Free energy of a mixed-spin Heisenberg cluster of four sites

Quantum spins a, b, c of size 2 and d of size 1 have H = ΣJ S·S′ = −2 (a·d + b·d) + c·d. With ħ and Boltzmann's constant 1, bound F = −T ln Z at T = 4.

Bounds are rounded outwards (lower ones down, upper ones up), and the gaps between them come from the printed numbers.

There are 5³ × 3 = 375 states. With X = S(S + 1) = 6 and 2, the means mₙ of Hⁿ over them are m₁ = 0, m₂ = ΣJ²XX′/3 = (2×4×2×6 + 2×6)/3 = 36 and, with no triangles, m₃ = −ΣJ³XX′/6 = −(−2×8×2×6 + 2×6)/6 = 30. Exact integer traces give the next ones as 2712, 6462, 250896, 952518.

Adding angular momenta, −2 d·(a + b) ≥ −8 and c·d ≥ −3, so H ≥ −11. Likewise −2 d·(a + b) ≤ 10 and c·d ≤ 2, so H ≤ 12.

Z/375 is the mean over the spectrum of φ(x) = exp(−(1/4)x), whose derivatives alternate in sign. A Gauss, Radau or Lobatto rule replaces the spectrum by a few weighted nodes with the same first K moments. It fixes none, one or both of those two ends as nodes, and the others are the roots of an orthogonal polynomial. By Hermite's remainder it overestimates Z if it has a node at −11, and otherwise underestimates it.
K = 2: Radau gives (36/157) φ(−11) + (121/157) φ(36/11) ≈ 3.587 + 0.340, so F ≥ −29.180.
   Radau gives (4/5) φ(−3) + (1/5) φ(12) ≈ 1.6936 + 0.0100, so F ≤ −25.838.
K = 3: Lobatto gives (196/1357) φ(−11) + 0.7270 φ(1/16) + (565/4393) φ(12) ≈ 2.2594 + 0.7157 + 0.0064, so F ≥ −28.078.
   Gauss, from the roots of 6x² − 5x − 216, gives 0.5346 φ((5 − √5209)/12) + 0.4654 φ((5 + √5209)/12) ≈ 2.167 + 0.093, so F ≤ −26.969.
K = 4: Radau, from the roots of 565x² − 3021x − 11994, gives 0.09315 φ(−11) + 0.5848 φ(−2.653) + 0.3220 φ(8.000) ≈ 1.457 + 1.135 + 0.044, so F ≥ −27.585.
   Radau, from the roots of 98x² + 382x − 2137, gives 0.3812 φ(−7.009) + 0.5348 φ(3.111) + 0.08400 φ(12) ≈ 2.1986 + 0.2457 + 0.0042, so F ≤ −27.289.
K = 5: Lobatto, from the roots of 5519x² − 215x − 118990, gives 0.06299 φ(−11) + 0.44865 φ(−4.6238) + 0.4215 φ(4.663) + 0.06681 φ(12) ≈ 0.9853 + 1.4254 + 0.1314 + 0.0033, so F ≥ −27.445.
   Gauss, from the roots of 1391x³ − 3122x² − 102187x + 70662, gives 0.285707 φ(−7.88686) + 0.5128 φ(0.6816) + 0.2015 φ(9.450) ≈ 2.0522 + 0.4325 + 0.0190, so F ≤ −27.378.
K = 6: Radau, from the roots of x³ − 5.76589x² − 54.6341x + 125.554, gives 0.039948 φ(−11) + 0.3382 φ(−6.232) + 0.45966 φ(2.0186) + 0.16224 φ(9.980) ≈ 0.625 + 1.606 + 0.278 + 0.013, so F ≥ −27.408.
   Radau, from the roots of 2511x³ + 6286x² − 137995x − 132410, gives 0.23577 φ(−8.3367) + 0.44957 φ(−0.93459) + 0.26569 φ(6.7679) + 0.048965 φ(12) ≈ 1.895 + 0.568 + 0.049 + 0.002, so F ≤ −27.395.

Twenty traces took 0.03 s. Gaps are relative to −T ln 375 − F, which is 3.69 at the last row's midpoint.
K | F ≥ | F ≤ | gap
6 | −27.408 | −27.395 | 0.35%
7 | −27.4033 | −27.4011 | 0.060%
8 | −27.40229 | −27.40195 | 0.0092%
9 | −27.402103 | −27.402058 | 0.0012%
10 | −27.4020811 | −27.4020754 | 0.00015%
11 | −27.40207863 | −27.40207796 | 1.8×10⁻⁵%
For the lower bound at K = 6, the floor −10.50 from a certified diagonalization gives −27.407.

Lieb's coherent-state bounds put Z/375 between those of classical spins of lengths S and S + 1. On this tree they are products of sinh(u)/u over bonds, where u is |J|/T times the two lengths. The shorter spins have u = 1 (×2), 1/2 and the longer ones 3 (×2), 3/2, so −34.76 ≤ F ≤ −25.16.

The susceptibility has χT = tr M²e^(−H/T)/Z, with M = ΣSᶻ. The same rules bound that trace, on the spectrum weighted by M², and it is divided by the opposite bound on Z. The mean of M² over all states is ΣX/3 = 20/3, that of M²H is (2/9)ΣJXX′ = −8, and higher powers of H give 228, −328, 14900, −4152. With K = 12:
T | F ≥ | F ≤ | χT ≥ | χT ≤
16 | −95.926 | −95.925 | 7.130 | 7.131
8 | −49.507 | −49.506 | 7.479 | 7.480
4 | −27.403 | −27.402 | 7.759 | 7.760
2 | −17.488 | −17.487 | 7.333 | 7.335
1 | −13.302 | −13.292 | 6.02 | 6.13